Casimir bounds for spins 5/2 on a 10-site fragment of the triangular lattice

All 10 sites have spin s = 5/2. H = Σ J Sᵢ·Sⱼ over 13 bonds:
J = 1 on 1–2, 1–3, 2–3, 3–5, 3–6, 4–5, 5–6, 5–8, 6–7, 6–8, 8–9, 8–10, 9–10
Bound E₀, the lowest of its 6.0×10⁷ energies, by splitting H into solvable pieces.

Bounds are rounded outwards (lower ones down, upper ones up). Gaps, the slack and its shares come from the printed numbers.

If H is a sum of pieces, E₀ is at least the sum of their lowest eigenvalues. S(A) sums the spins on the sites A, so S(A)² = Σ s(s+1) + 2Σ Sᵢ·Sⱼ. Two such spins of sizes a and b, coupled to c (written a ⊗ b → c), have S(A)·S(B) = [c(c+1) − a(a+1) − b(b+1)]/2. Images are under the 16 symmetries generated by (9 10), (4 7)(5 6), (1 2) and (1 9)(2 10)(3 8).

Minimizing each bond, E₀ ≥ −13×(5/2)×(5/2 + 1) = −113.75. That would need S₃·S(1,2,5,6) = −4×8.75 = −35, below its minimum −27.5.

A star is a site with some of its neighbours. A linear program shares the couplings among stars:
  0.5 S₃·S(1,2,5,6) ≥ −0.5×(5/2)×(10 + 1) = −13.75; likewise S₈·S(5,6,9,10)
  0.5 S₅·S(3,4,6,8) ≥ −0.5×(5/2)×(10 + 1) = −13.75; likewise S₆·S(3,5,7,8)
  0.5 S₁·S(2,3) ≥ −0.5×(5/2)×(5 + 1) = −7.5; likewise S₂·S(1,3), S₉·S(8,10) and S₁₀·S(8,9)
  0.5 S₄·S₅ ≥ −0.5×(5/2)×(5/2 + 1) = −4.375; likewise S₆·S₇
Pairs in several pieces get their full J: 2×0.5 = 1 on 1–2, 1–3, 3–5, 4–5, 5–6 (and pairs equivalent by symmetry). So E₀ ≥ −2×13.75 − 2×13.75 − 4×7.5 − 2×4.375 = −93.75. No weights do better: ⟨Sᵢ·Sⱼ⟩ = −7.5 on 1–2, 1–3, 2–3, 8–9, 8–10, 9–10; −6.25 on 3–5, 3–6, 5–6, 5–8, 6–8; −8.75 on 4–5, 6–7 obeys all such inequalities at this energy. But it makes S(1,2,3)² = 26.25 + 2×(−3×7.5) = −18.75, below its minimum 0.75.

Adding triangles:
  0.5 S(1,2,3)² ≥ 0.5×(1/2)×(3/2) = 0.375; likewise S(8,9,10)²
  0.25 S(3,5,6)² ≥ 0.25×(1/2)×(3/2) = 0.1875; likewise S(5,6,8)²
  0.5 S₅·S(3,4) ≥ −0.5×(5/2)×(5 + 1) = −7.5; likewise S₅·S(4,8), S₆·S(3,7) and S₆·S(7,8)
Pairs in several pieces get their full J: 2×0.5 = 1 on 3–5, 4–5, 5–6 (and pairs equivalent by symmetry). Subtract the squares' s(s+1) terms, 4.5×8.75 = 39.375. So E₀ ≥ 2×0.375 + 2×0.1875 − 4×7.5 − 39.375 = −68.25. Bicliques such as S(3,8)·S(5,6) gain nothing.

S(A)², S(B)² and S(A)·S(B) commute, so mixed pieces are solvable too, bonded or not:
  −0.1 S(4,5)·S(1,2,3,6,7) + 0.031 S(4,5)² + 0.056 S(1,2,3,6,7)² is least at 0 ⊗ 1/2 → 1/2: −0.1×0 + 0.031×0 + 0.056×0.75 = 0.042 [4 images]
  0.472 S(5,6)·S(3,4,7,8) + 0.52 S(5,6)² + 0.094 S(3,4,7,8)² is least at 4 ⊗ 10 → 6: 0.472×(−44) + 0.52×20 + 0.094×110 = −0.028
  0.516 S₃·S(1,2,5,6) + 0.093 S(1,2,5,6)² is least at 5/2 ⊗ 6 → 7/2: 0.516×(−17.5) + 0.093×42 = −5.124 [2 images]
  −0.012 S(4,7)·S(1,2,3) + 0.001 S(4,7)² + 0.13 S(1,2,3)² is least at 3 ⊗ 1/2 → 7/2: −0.012×1.5 + 0.001×12 + 0.13×0.75 = 0.0915 [2 images]
  −0.198 S(1,2)·S(5,6) + 0.165 S(1,2)² + 0.033 S(5,6)² is least at 3 ⊗ 5 → 8: −0.198×15 + 0.165×12 + 0.033×30 = 0 [2 images]
  −0.188 S(3,8)·S(4,7) − 0.094 S(3,8)² + 0.104 S(4,7)² is least at 5 ⊗ 4 → 9: −0.188×20 − 0.094×30 + 0.104×20 = −4.5
  −0.072 S₅·S(6,7) + 0.09 S(6,7)² is least at 5/2 ⊗ 1 → 7/2: −0.072×2.5 + 0.09×2 = 0 [2 images]
Pairs in several pieces get their full J: 0.33 + 0.26 + 0.186 + 2×0.112 = 1 on 1–2; 0.516 + 0.26 + 2×0.112 = 1 on 1–3; 0.112 − 0.012 − 0.1 = 0 on 1–4; 0.186 + 0.112 − 0.1 − 0.198 = 0 on 1–5; 0.188 + 0.112 − 0.012 − 0.1 − 0.188 = 0 on 3–4; 0.516 + 0.472 + 0.112 − 0.1 = 1 on 3–5; 0.188 − 0.188 = 0 on 3–8; 0.472 + 0.18 + 2×0.112 + 2×0.062 = 1 on 4–5; 0.472 − 0.072 − 4×0.1 = 0 on 4–6; 0.208 + 0.188 + 2×0.002 − 4×0.1 = 0 on 4–7; 1.04 + 2×0.186 + 2×0.066 − 2×0.072 − 4×0.1 = 1 on 5–6 (and pairs equivalent by symmetry). Subtract the squares' s(s+1) terms, 5.484×8.75 = 47.985. So E₀ ≥ 4×0.042 − 0.028 − 2×5.124 + 2×0.0915 − 4.5 − 47.985 = −62.41.

Any state's mean energy bounds E₀ from above. A collinear state with 3, 4, 7, 8 down frustrates 1–2, 5–6, 9–10 and gives −10×6.25 + 3×6.25 = −43.75. In a coupled state Sᵢ acts as gᵢS(A) (projection theorem), with g = 1 at first. Joining A to B adds the energy K times the product S(A)·S(B), where K = Σ J gᵢgⱼ over the bonds between them:
  Align S(3,7,8) to 15/2: g = 1/3.
  S(3,7,8) with S₆, 15/2 ⊗ 5/2 → 5: product (30 − 63.75 − 8.75)/2 = −21.25, K = 3×1×(1/3) = 1, energy −21.25; g scales by (63.75 − 21.25)/30 = 17/12 and −5/12.
  S(3,6,7,8) with S₄, 5 ⊗ 5/2 → 15/2: product (63.75 − 30 − 8.75)/2 = 12.5, K = 0, energy 0; g scales by (30 + 12.5)/63.75 = 2/3 and 1/3.
  S(3,4,6,7,8) with S₅, 15/2 ⊗ 5/2 → 5: product (30 − 63.75 − 8.75)/2 = −21.25, K = 2×1×(17/54) + 1×(1/3) + 1×(−5/18) = 37/54, energy −3145/216; g scales by (63.75 − 21.25)/30 = 17/12 and −5/12.
  S₉ with S₁₀, 5/2 ⊗ 5/2 → 2: product (6 − 8.75 − 8.75)/2 = −5.75, K = 1, energy −5.75; g scales by 1/2 and 1/2.
  S₁ with S₂, 5/2 ⊗ 5/2 → 2: product (6 − 8.75 − 8.75)/2 = −5.75, K = 1, energy −5.75; g scales by 1/2 and 1/2.
  S(3…8) with S(9,10), 5 ⊗ 2 → 3: product (12 − 30 − 6)/2 = −12, K = 2×1×(289/648)×(1/2) = 289/648, energy −289/54; g scales by (30 − 12)/12 = 3/2 and −1/2.
  S(1,2) with S(3…10), 2 ⊗ 3 → 1: product (2 − 6 − 12)/2 = −8, K = 2×1×(1/2)×(289/432) = 289/432, energy −289/54.
So E₀ ≤ −21.25 − 3145/216 − 2×5.75 − 2×289/54 = −4177/72, with S = 1.

method | certified E₀ | relative gap to −59.915
13 bonds | ≥ −113.750 | 90%
+ 48 stars | ≥ −93.750 | 56%
+ 4 triangles | ≥ −68.250 | 14%
+ 1 biclique | ≥ −68.250 | 14%
14 pieces as above | ≥ −62.410 | 4.2%
best mixed pieces found (0.4 s) | ≥ −62.390 | 4.1%
SDP, ⟨O†O⟩ ≥ 0 for O linear in the spins (13 moments, <0.1 s) | ≥ −70.001 | 17%
SDP, O quadratic (182 moments, 0.2 s) | ≥ −60.313 | 0.66%
collinear | ≤ −43.750 | 27%
coupled | ≤ −58.013 | 3.2%
matrix-product state (80 multiplets kept, S = 1, 4 s) | ≤ −59.915 | 0

Uncertified ⟨Sᵢ·Sⱼ⟩, averaged over images, in the matrix-product state (coupled state in brackets): −5.75 (−5.75) on 1–2, −3.07 (−2.68) on 1–3, −6.14 (−6.89) on 3–5, −7.79 (−7.08) on 4–5, 4.01 (5.90) on 5–6. The last split's slack, −59.915 + 62.41 = 2.495, divides among its pieces by how far their means in that state (from unrounded correlations) exceed their minima:
piece | mean | minimum | share with images
−0.1 S(4,5)·S(1,2,3,6,7) + 0.031 S(4,5)² + 0.056 S(1,2,3,6,7)² | 0.242 | 0.042 | 32%
−0.012 S(4,7)·S(1,2,3) + 0.001 S(4,7)² + 0.13 S(1,2,3)² | 0.33 | 0.0915 | 19%
0.516 S₃·S(1,2,5,6) + 0.093 S(1,2,5,6)² | −4.926 | −5.124 | 16%
−0.072 S₅·S(6,7) + 0.09 S(6,7)² | 0.154 | 0 | 12%
−0.188 S(3,8)·S(4,7) − 0.094 S(3,8)² + 0.104 S(4,7)² | −4.23 | −4.5 | 11%
−0.198 S(1,2)·S(5,6) + 0.165 S(1,2)² + 0.033 S(5,6)² | 0.079 | 0 | 6%
0.472 S(5,6)·S(3,4,7,8) + 0.52 S(5,6)² + 0.094 S(3,4,7,8)² | 0.058 | −0.028 | 3%
Rounding makes the shares total 99%.